The Lipkin–Meshkov–Glick model with 30 fermions: bounds from sums of squares

30 fermions occupy two 30-fold levels a distance 100 apart, in the multiplet of largest quasi-spin. They have the pair-scattering term −(S₊² + S₋²)/2 and an exchange term −2 (S_x² + S_y²). On the 31 states of S = 15, with [S_x, S_y] = iS_z,
H = −3 S_x² − S_y² + 100 S_z.
Bound the lowest eigenvalue E.

Bounds are rounded outwards (lower ones down, upper ones up). Gaps and percentages come from the printed numbers, unless stated otherwise.

A coherent state along the unit vector n has ⟨S_x²⟩ = 217.5 n_x² + 7.5, so ⟨H⟩ = −652.5 n_x² − 217.5 n_y² + 1500 n_z − 30. At n = (0, 0, −1), E ≤ −1530.00. At the unrounded minimum the curvatures of ⟨H⟩/S are 13.00 and 71.00, so harmonic fluctuations would lower its −1530.000 by (√71.00 − √13.00)²/4, to −1535.810 (uncertified). With m the projection on the unrounded best n, the states m = 14 and 13 lie 42.0 and 88.0 above m = 15, and |⟨15|H|13⟩| ≈ 20.9. Mixing m ≥ 13 gives E ≤ −1534.692, m ≥ 11 gives E ≤ −1535.316 and m ≥ 7 gives E ≤ −1535.379.

Berezin–Lieb. H is an integral over coherent-state projectors, which resolve the identity, of a function found by S_x → 16 n_x and S_x² → 16·16.5 n_x² − 8. So E is at least that function's minimum on the sphere. The function is −792 n_x² − 264 n_y² + 1600 n_z + 32. Adding 799.92 (n² − 1) and completing squares, E ≥ 32 − 799.92 − 800²/799.92 ≥ −1568.01.

Real squares. Adding 3.23 times the Casimir S_x² + S_y² + S_z² = 240 gives H + 775.2 = 0.23 S_x² + 2.23 S_y² + 3.23 S_z² + 100 S_z. Completing each square, E ≥ −775.2 − 50²/3.23 ≥ −1549.20. Equality would need the sharp values S_x = 0, S_y = 0 and S_z ≈ −15.5, against ΔS_x ΔS_y ≥ |⟨S_z⟩|/2 ≈ 7.75.

Complex squares are positive too, and bring in the commutators:
A = 0.36 S_x − 0.92 iS_y, A†A = 0.1296 S_x² + 0.8464 S_y² + 0.3312 S_z,
B = 3.36 S_z + 49.54, B†B = 11.2896 S_z² + 332.9088 S_z + 2454.2116.
With 3.36 times the Casimir,
H + 806.4 = 0.36 S_x² + 2.36 S_y² + 3.36 S_z² + 100 S_z = A†A/0.36 + B†B/3.36 + r S_y² − 49.54²/3.36,
where r = 2.36 − 0.92²/0.36 ≈ 0.0089 > 0. So E ≥ −806.4 − 49.54²/3.36 ≥ −1536.83.

Diagonalization gives E ≤ −1535.37986, which is about 5.38 below the best coherent state's −1530.000. Gaps are shares of that 5.38. The ground state's unrounded moments give ⟨A†A/0.36⟩ ≈ 0.34, ⟨B†B/3.36⟩ ≈ 1.1 and ⟨r S_y²⟩ ≈ 0.032. The harmonic estimate is too low by 8.0%. The best sums of squares of polynomials of degree d in the spin give these bounds, beside the (uncertified) moments of their dual solutions. Each row has its own certificate, which isn't printed, so d = 1 can beat the rounded squares above.
d | operators | E ≥ | gap | ⟨S_x²⟩ | ⟨S_y²⟩ | ⟨S_z²⟩ | ⟨S_z⟩ | time
1 | 4 | −1536.79219 | 26% | 19.03 | 2.87 | 218.11 | −14.77 | 30 ms
2 | 9 | −1535.38026 | 0.0074% | 15.36 | 3.61 | 221.04 | −14.86 | 80 ms
exact | – | −1535.37987 | – | 15.35 | 3.61 | 221.04 | −14.86 | –

For other spins, with the linear terms multiplied by S/15, the energy, that scale and each method's gap are below. The row S = 15 uses the figures above, and the others unrounded ones.
S | E ≤ | scale | Berezin–Lieb | real squares | d = 1 | d = 2
7/2 | −89.45 | 0.790 | 1251% | 401% | 105% | ≤0.01%
15/2 | −392.28 | 2.28 | 744% | 305% | 50% | ≤0.01%
15 | −1535.37 | 5.38 | 607% | 257% | 26% | 0.0074%
30 | −6071.89 | 11.9 | 556% | 229% | 14% | ≤0.01%
60 | −24145.24 | 25.2 | 526% | 214% | 7.3% | ≤0.01%